Order of two Bloch levels at k = (0, 1/2, 1/2) in a body-centred orthorhombic lattice with space group Immm

A particle in the infinite continuum has H = −∇² + V, with

V = 0.4 C₁ + 0.3 C₂ + 0.5 C₃
C₁ = cos x cos z
C₂ = cos 2z
C₃ = cos x cos y

The coordinates are the phases bᵢ·r of the conventional cell's reciprocal basis, so ∇² = ∂x² + 1.5∂y² + 0.5∂z², with energies in units of ħ²b₁²/2m. Reciprocal vectors G = (h, j, l) have integer entries with h + j + l even, and |G|² = h² + 1.5j² + 0.5l².

At Bloch vector k = (0, 1/2, 1/2), sector A is even under (x, y, z) → (−x, y, z), and odd under (−x, −y, −z). Sector B is even under (−x, −y, −z) and (−x, y, z). Bound their lowest levels, E_A and E_B, and Δ = E_B − E_A.

Bounds are rounded outwards (lower ones down, upper ones up). Percentages, and bounds on Δ for this V, come from the printed numbers.

Term by term V ≥ −(0.4×1 + 0.3×1 + 0.5×1) = −1.2, and subdividing the cell proves V ≥ v = −0.867.

Sector A has symmetrized waves of kinetic energy 0.5, 1.5, 1.5, …, of which nine are needed.

function | kinetic energy t | mean square
f₁ = sin(y/2 + z/2) | 0.5 | 1/2
f₂ = cos x sin(y/2 − z/2) | 1.5 | 1/4
f₃ = sin(y/2 − 3z/2) | 1.5 | 1/2
f₄ = cos x sin(y/2 + 3z/2) | 2.5 | 1/4
f₅ = sin(y/2 + 5z/2) | 3.5 | 1/2
f₆ = cos x sin(3y/2 + z/2) | 4.5 | 1/4
f₇ = cos x sin(y/2 − 5z/2) | 4.5 | 1/4
f₈ = cos x sin(3y/2 − 3z/2) | 5.5 | 1/4
f₉ = sin(y/2 − 7z/2) | 6.5 | 1/2

C₁f₁ = (1/2) f₂ + (1/2) f₄
C₂f₁ = (1/2) f₃ + (1/2) f₅
C₃f₁ = −(1/2) f₂ + (1/2) f₆
Vf₁ = −0.05 f₂ + 0.15 f₃ + 0.2 f₄ + 0.15 f₅ + 0.25 f₆
C₁f₃ = (1/2) f₂ + (1/2) f₇
C₂f₃ = (1/2) f₁ + (1/2) f₉
C₃f₃ = −(1/2) f₄ + (1/2) f₈
Vf₃ = 0.15 f₁ + 0.2 f₂ − 0.25 f₄ + 0.2 f₇ + 0.25 f₈ + 0.15 f₉

So f₁ has energy θ = 0.5, and squared couplings (after normalization) w₂ = 0.05²/2 = 0.00125, w₃ = 0.15² = 0.0225, w₄ = 0.2²/2 = 0.02, w₅ = 0.15² = 0.0225 and w₆ = 0.25²/2 = 0.03125. Orthogonal to f₁ and f₃, H ≥ t + v ≥ 1.5 − 0.867 = 0.633. So E = 0.418 is a lower bound if the Schur complement of H − E on f₁ and f₃ is nonnegative. Each other function lowers that by at most the product of its couplings over t + v − E, which leaves 1/2 × [[a, b], [b, c]], with
a = 0.082 − 0.00125/0.215 − 0.02/1.215 − 0.0225/2.215 − 0.03125/3.215 ≥ 0.0398
c = 1.082 − 0.02/0.215 − 0.03125/1.215 − 0.02/3.215 − 0.03125/4.215 − 0.0225/5.215 ≥ 0.9453
|b| = |0.15 + 0.005/0.215 + 0.025/1.215| ≤ 0.1939
As a > 0 and ac ≥ b², E_A ≥ 0.418. From above, f₁ + u f₃ has energy (0.5 + 0.3 u + 1.5 u²)/(1 + u²), and u = −0.15 gives E_A ≤ 0.478.

Sector B starts at t = 0.5, 1.5, 1.5, …, of which eleven are needed.

function | t | mean square
g₁ = cos(y/2 + z/2) | 0.5 | 1/2
g₂ = cos x cos(y/2 − z/2) | 1.5 | 1/4
g₃ = cos(y/2 − 3z/2) | 1.5 | 1/2
g₄ = cos x cos(y/2 + 3z/2) | 2.5 | 1/4
g₅ = cos(3y/2 − z/2) | 3.5 | 1/2
g₆ = cos(y/2 + 5z/2) | 3.5 | 1/2
g₇ = cos 2x cos(y/2 + z/2) | 4.5 | 1/4
g₈ = cos x cos(3y/2 + z/2) | 4.5 | 1/4
g₉ = cos x cos(y/2 − 5z/2) | 4.5 | 1/4
g₁₀ = cos 2x cos(y/2 − 3z/2) | 5.5 | 1/4
g₁₁ = cos 2x cos(3y/2 − z/2) | 7.5 | 1/4

C₁g₁ = (1/2) g₂ + (1/2) g₄
C₂g₁ = (1/2) g₃ + (1/2) g₆
C₃g₁ = (1/2) g₂ + (1/2) g₈
Vg₁ = 0.45 g₂ + 0.15 g₃ + 0.2 g₄ + 0.15 g₆ + 0.25 g₈
C₁g₂ = (1/4) g₁ + (1/4) g₃ + (1/4) g₇ + (1/4) g₁₀
C₂g₂ = (1/2) g₄ + (1/2) g₉
C₃g₂ = (1/4) g₁ + (1/4) g₅ + (1/4) g₇ + (1/4) g₁₁
Vg₂ = 0.225 g₁ + 0.1 g₃ + 0.15 g₄ + 0.125 g₅ + 0.225 g₇ + 0.15 g₉ + 0.1 g₁₀ + 0.125 g₁₁

Here θ = 0.5, and w₂ = 0.45²/2 = 0.10125, w₃ = 0.15² = 0.0225, w₄ = 0.2²/2 = 0.02, w₆ = 0.15² = 0.0225 and w₈ = 0.25²/2 = 0.03125. Keeping g₁ and g₂, with E = 0.337 below 1.5 − 0.867:
a = 0.163 − 0.0225/0.296 − 0.02/1.296 − 0.0225/2.296 − 0.03125/3.296 ≥ 0.0522
c = 0.5815 − 0.01/0.296 − 0.01125/1.296 − 0.015625/2.296 − 0.0365625/3.296 − 0.005/4.296 − 0.0078125/6.296 ≥ 0.5187
|b| = |0.225 − 0.015/0.296 − 0.015/1.296| ≤ 0.1628
As a > 0 and ac ≥ b², E_B ≥ 0.337. From above, g₁ + u g₂ has energy (0.5 + 0.45 u + 0.75 u²)/(1 + 0.5 u²), and u = −0.41 gives E_B ≤ 0.408.

So far −0.141 ≤ Δ ≤ −0.01, which already puts B lower. Now let P project on a sector's n functions of least kinetic energy, listed above or not. Ritz's upper bound ignores the rest. Schur's lower bound keeps the couplings to them, but lowers V to −0.867 among them. Aronszajn's lowers W = V + 0.867 ≥ 0 to WP(PWP)⁻¹PW, and also bounds the second level, which Temple's inequality needs.

sector | n | Ritz (upper) | Schur | Aronszajn | Temple | (upper − best lower)/splitting | time
A | 1 | 0.50 | 0.37 | 0.38 | −0.24 | 177% | 6 ms
A | 3 | 0.475 | 0.428 | 0.432 | 0.369 | 63% | 6 ms
A | 10 | 0.44606 | 0.44541 | 0.44543 | 0.44247 | 0.93% | 6 ms
A | 22 | 0.4455084 | 0.4455003 | 0.4455004 | 0.4454145 | 0.012% | 7 ms
A | 50 | 0.44550098 | 0.44550096 | 0.44550096 | 0.44550081 | 2.9×10⁻⁵% | 11 ms
B | 1 | 0.50 | 0.18 | 0.24 | −0.99 | 383% | 5 ms
B | 3 | 0.398 | 0.370 | 0.371 | 0.326 | 40% | 5 ms
B | 10 | 0.37812 | 0.37751 | 0.37752 | 0.37476 | 0.88% | 6 ms
B | 22 | 0.377623 | 0.377610 | 0.377610 | 0.377495 | 0.019% | 7 ms
B | 50 | 0.37761094 | 0.37761090 | 0.37761090 | 0.37761032 | 5.9×10⁻⁵% | 12 ms

Hence −0.06789008 ≤ Δ ≤ −0.06789002, and B is lower. Among all the levels at this k (uncertified), E_A is band 2 and E_B is band 1.

First-order perturbation theory gives Δ = 0, missing the splitting. Second order gives 0.5 − 0.02375/1 − 0.02/2 − 0.0225/3 − 0.03125/4 ≈ 0.4509 for A, which is provably too high, by about 8.0% of |Δ|. For B it gives 0.5 − 0.12375/1 − 0.02/2 − 0.0225/3 − 0.03125/4 ≈ 0.3509, which is provably too low, by about 39% of |Δ|.

With λV in place of V, the two unrounded second-order sums predict Δ ≈ −0.1 λ².

λ | predicted | certified Δ
−1 | −0.100 | [−0.118, −0.117]
0.25 | −0.00625 | [−0.00576, −0.00575]
0.5 | −0.0250 | [−0.0210, −0.0209]
1 | −0.100 | [−0.0679, −0.0678]
2 | −0.400 | [−0.167, −0.166]
4 | −1.60 | [−0.240, −0.239]